Ising model on the hyperkagome lattice, with J₁, J₂, J₂′, W and h

The infinite hyperkagome lattice has sites (1,−1,−1), (2,0,−1), (−1,1,−1), (1,0,0), (0,1,0), (−1,2,0), (−1,−1,1), (0,0,1), (2,2,1), (0,−1,2), (2,1,2), (1,2,2), repeated with periods (4,0,0), (0,4,0) and (0,0,4), with metric R² = x² + y² + z². Each site has a spin σ = ±1, and H = Σ J σᵢσⱼ + Σ W σᵢσⱼσₖ − Σ h σᵢ, counting each pair once, with couplings labelled by symmetry class. W acts on every image of the triangle (2,0,−1), (1,0,0), (0,1,0) (2 per site).

class | R² | example | pairs per site
1 | 2 | (1,0,0) to (0,1,0) | 2
2 | 6 | (2,0,−1) to (0,1,0) | 2
2′ | 6 | (1,0,0) to (−1,−1,1) | 1

Bound the ground-state energy per site, E₀, for (J₁, J₂, J₂′, W, h) = (8, 6, 3, −1, 4), (8, 4, 5, −3, 30) and (10, 2, 3, 1, 1).

With spatial averages M = ⟨σ⟩, C = ⟨σᵢσⱼ⟩ and T = ⟨σᵢσⱼσₖ⟩, the energy per site is E = 2J₁C₁ + 2J₂C₂ + J₂′C₂′ + 2WT − hM. An inequality that holds in every state of a small cluster can be averaged over all the cluster's symmetry images. That makes it a linear constraint on these moments in any configuration, periodic or not. Below, a, b, c, … are the values on a cluster's sites, in order, and brackets give the classes of their pairs. Each step adds a constraint that the last optimum violates, and minimizes E again. The steps were picked from a wider search, with the final certificate known.

For (8, 6, 3, −1, 4), E = −4M + 16C₁ + 12C₂ + 3C₂′ − 2T. Term by term, E ≥ −37 at the moments (M, C₁, C₂, C₂′, T) = (1, −1, −1, −1, 1).
On the pair a (2,0,−1), b (0,1,0) [in class 2], L₁ = ⟨(1−a)(1−b)⟩ = 1 − 2M + C₂ ≥ 0. It was −2 at the last optimum; now linear programming gives E ≥ −33 at (0, −1, −1, −1, 1).
On the triangle a (2,0,−1), b (1,0,0), c (0,1,0) [ab, bc in class 1; ac in 2], ⟨(a+b+c)²⟩ = 3 + 4C₁ + 2C₂ ≥ 1, as the sum is odd, so L₂ = 1 + 2C₁ + C₂ ≥ 0. It was −2; now E ≥ −17 at (0, 0, −1, −1, 1).
On (1,0,0), (0,1,0), (−1,−1,1) [ab in 1; bc in 2; ac in 2′], (a+b+c)² ≥ 1 gives L₃ = 1 + C₁ + C₂ + C₂′ ≥ 0. It was −1; now E ≥ −14 at (0, 0, −1, 0, 1).
On (2,0,−1), (1,0,0), (0,1,0) [ab, bc in 1; ac in 2; abc in T], L₄ = ⟨(1−a)(1−b)(1−c)⟩ = 1 − 3M + 2C₁ + C₂ − T ≥ 0. It was −1; now E ≥ −38/3 at (−1/3, 0, −1, 0, 1).
On the sites of L₁, L₅ = ⟨(1+a)(1+b)⟩ = 1 + 2M + C₂ ≥ 0. It was −2/3; now E ≥ −12 at (0, 0, −1, 0, 0).
The certificate is E + 12 = (9/2)L₂ + 3L₃ + 2L₄ + L₅ + (3/2)(1 + C₂), in which no term is negative. From above, a search of periodic cells suggests σ = −1 only at (1,0,0), (0,1,0), (0,0,1), (2,2,1), (2,1,2), (1,2,2), with periods (4,0,0), (0,4,0), (0,0,4) (12-site cell). Per cell 12 of 24, 24 of 24 and 6 of 12 pairs are antiparallel, which matches the optimum, so E₀ = −12.
Relative to the ordering energy (a uniformly random configuration’s energy minus this one’s), 12, the gap went 208%, 175%, 42%, 17%, 5.6%, 0, and dropping one constraint reopens it to 55% (L₂), 25% (L₃), 17% (L₄) or 5.6% (L₅). For general couplings the multipliers are (2J₁ − J₂′ + 4W)/2 on L₂, J₂′ on L₃, −2W on L₄, (−6W − h)/2 on L₅ and (4J₂ + 6W + h − 2J₁ − J₂′)/2 on (1 + C₂). Varying h alone, the proof holds for 1 ≤ h ≤ 6.

For (8, 4, 5, −3, 30), E = −30M + 16C₁ + 8C₂ + 5C₂′ − 6T. With L₁ to L₅, E ≥ −21 at (1, 0, 1, −1, −1).
On (1,0,0), (0,1,0) [in class 1], L₆ = ⟨(1−a)(1−b)⟩ = 1 − 2M + C₁ ≥ 0. It was −1; now E ≥ −17 at (1, 1, 1, −1, 1).
On (1,0,0), (−1,−1,1) [in class 2′], L₇ = ⟨(1−a)(1−b)⟩ = 1 − 2M + C₂′ ≥ 0. It was −2; now E ≥ −41/3 at (1/3, −1/3, −1/3, −1/3, −1).
On the tetrahedron a (1,0,0), b (0,1,0), c (−1,−1,1), d (0,0,1) [ab, ad, bd, cd in 1; bc in 2; ac in 2′], ⟨(a+b+c+d−1)²⟩ = 5 − 8M + 8C₁ + 2C₂ + 2C₂′ ≥ 1, so L₈ = 2 − 4M + 4C₁ + C₂ + C₂′ ≥ 0. It was −4/3; now E ≥ −25/2 at (1/4, 0, −1/2, −1/2, −1/4).
The certificate is E + 25/2 = (5/8)L₁ + (1/2)L₃ + 6L₄ + (29/8)L₇ + (7/8)L₈. Take σ = −1 only at (2,0,−1), (−1,2,0), (−1,3,1), (3,3,1), (0,−1,2), (1,−1,3), (−1,1,3), (3,1,3), (1,3,3), with periods (4,4,0), (4,0,4), (0,4,4) (24-site cell). Per cell 24 of 48, 36 of 48 and 18 of 24 pairs are antiparallel, which matches the optimum, so E₀ = −25/2.
Relative to the ordering energy, 25/2, the gap went 68%, 36%, 9.3%, 0, and dropping one constraint reopens it to 4.0% (L₁), 4.0% (L₃), 68% (L₄), 36% (L₇) or 9.3% (L₈). As C₂′ = −1/2 − (3/8)L₁ + (1/2)L₃ + (5/8)L₇ − (1/8)L₈, any configuration within ε of E₀ has −1/2 − (3/5)ε ≤ C₂′ ≤ −1/2 + ε.

For (10, 2, 3, 1, 1), E = −M + 20C₁ + 4C₂ + 3C₂′ + 2T. With L₁ to L₈, E ≥ −41/2 at (−1/2, −1, 1, −1, −1).
On (1,0,0), (0,1,0), (0,0,1) [all pairs in class 1], (a+b+c)² ≥ 1 gives L₉ = 1 + 3C₁ ≥ 0. It was −2; now E ≥ −11 at (0, −1/3, −1/3, −1/3, −1).
On the sites of L₄, L₁₀ = ⟨(1+a)(1+b)(1+c)⟩ = 1 + 3M + 2C₁ + C₂ + T ≥ 0. It was −1; now E ≥ −29/3 at (0, −1/3, 1/3, −1, −2/3).
On (1,−1,−1), (1,0,0), (0,1,0) [ab, bc in 1; ac in 2′], (a+b+c)² ≥ 1 gives L₁₁ = 1 + 2C₁ + C₂′ ≥ 0. It was −2/3; now E ≥ −9 at (0, −1/3, −1/3, −1/3, 0).
The certificate is E + 9 = (1/4)L₃ + (7/4)L₈ + (9/4)L₉ + 2L₁₀ + L₁₁. Take σ = −1 only where y ≡ 0 mod 2 (12-site cell). Per cell 16 of 24, 16 of 24 and 8 of 12 pairs are antiparallel, which matches the optimum, so E₀ = −9.
Relative to the ordering energy, 9, the gap went 128%, 22%, 7.4%, 0, and dropping one constraint reopens it to 26% (L₈), 44% (L₉), 22% (L₁₀) or 7.4% (L₁₁). Dropping just L₃ costs nothing. For general couplings the multipliers are (8J₂ − 14W − h)/4 on L₃, (6W + h)/4 on L₈, (8J₁ + 8J₂ − 8J₂′ − 42W − 3h)/12 on L₉, 2W on L₁₀ and J₂′ + 2W − 2J₂ on L₁₁. Varying J₂′ alone, the proof holds for 2 ≤ J₂′ ≤ 51/8.

The searches whose results were kept took 0.8 s.